24 bosons on Haldane's sphere at 2l = 6 with Coulomb repulsion

N = 24 bosons share the 7 orbitals of one Landau level on a sphere, a finite shell with l = 3. That is the value 2l = (1/3) N − 2 of the Read–Rezayi ν = 3 state. With n_m the number of pairs of angular momentum 2l − m (m even), and Haldane's pseudopotentials V_m as coefficients,
H = 1.0196 n₀ + 0.4149 n₂ + 0.3336 n₄ + 0.3109 n₆.
These are the rounded values for 1/r (in units of e²/εℓ) in the n = 0 Landau level, with r the chord in magnetic lengths ℓ and radius √3. There is no neutralizing background. Bound the ground-state energy E.

Bounds are rounded outwards (lower ones down, upper ones up), and the certificate's constant down. Gaps come from the printed numbers.

The 4 numbers n_m ≥ 0 sum to 276. Spread evenly over the pair states they give 186.97, the mean energy of all 593,775 states. The occupations 0 12 0 0 0 12 0 of the L_z orbitals give E ≤ 160.56. An unrestricted condensate (40 ms) gives E ≤ 162.44. The best vector in 11,963 occupation states (0.5 s) gives E ≤ 155.69. Gaps to the best upper bound are given as shares of the 31.28 gained below that mean.

Minimizing ⟨H⟩ over mean n_m, under conditions that every state obeys, bounds E from below. The rank-k density multipole has the square G_k = 24 + 2 Σ R_k(m) n_m ≥ 0, where the 6j symbol in R_k(m) = 7(−1)^m{3 3 6−m; 3 3 k} makes it a polynomial in x = (6 − m)(7 − m)/24 − 1: R₁ = x, R₂ = (24 x² + x − 8)/15.
With G₁ alone, the minimum 136.94 has n₀ = 408/11 and n₂ ≈ 238.91, where R₁ ≈ 0.750, −0.167 and G₁ = 0. Dually, with rounded multipliers, every V_m ≥ 0.5248 + 0.6597 R₁, and Σ R_k n_m ≥ −12, so E ≥ 276·0.5248 − 12·0.6597 ≥ 136.92.
With G₁ and G₂ alone, the minimum 154.51 has n₀ ≈ 72.94, n₂ ≈ 163.64 and n₆ = 276/7, where R₂ ≈ 0.417, −0.500, 1.000 and G₁ = G₂ = 0. Dually, again with rounded multipliers, every V_m ≥ 0.5885 + 0.4686 R₁ + 0.1910 R₂, so E ≥ 276·0.5885 − 12·0.6596 ≥ 154.51.
Each row gives the bound, and the multipole that its minimum violates most, both from unrounded n_m.
conditions | E ≥ | gap | worst multipole | time
G_k, k ≤ 1 | 136.94 | 60% | G₂ = −184 | <1 ms
G_k, k ≤ 2 | 154.51 | 3.8% | all ≥ 0 | <1 ms
Onsager's choice, subtracting the potential's own multipole expansion, gives 149.72 (gap 19%).

A rounded certificate for the full linear program subtracts
0.2343 G₁ + 0.0955 G₂
from H, leaving the constant −7.91520 and pair energies ≥ 0.58850. So E ≥ 276·0.58850 − 7.91520 ≥ 154.51. The best trial state's excess of 1.18 over that sits, by unrounded values, in G₂ (69%) and n₄ (31%).

In all, 154.51 ≤ E ≤ 155.69.

The mean n_m at each optimum, and the structure factor from all the unrounded n_m (uncertified):
m | x | spread evenly | linear program | best trial
0 | 0.75 | 128.14 | 72.94 | 75.50
2 | −0.17 | 88.71 | 163.64 | 155.18
4 | −0.75 | 49.29 | 0 | 10.20
6 | −1.00 | 9.86 | 39.43 | 35.11
G_k/24 for k = 1, …, 6, linear program: 0, 0, 1.00, 11.24, 1.27, 4.91.
Best trial: 0.00, 0.35, 1.42, 10.12, 1.81, 4.87.

Adding ⟨H⟩ ≤ 155.69 and extremizing each quantity proves that every ground state has 72.93 ≤ ⟨n₀⟩ ≤ 75.90, 147.65 ≤ ⟨n₂⟩ ≤ 163.64, 182.80 ≤ ⟨G₄⟩ ≤ 270.38 and G₁ ≤ 5.02. As L(L + 1) = 12 G₁, its angular momentum is L ≤ 7, out of a possible 72.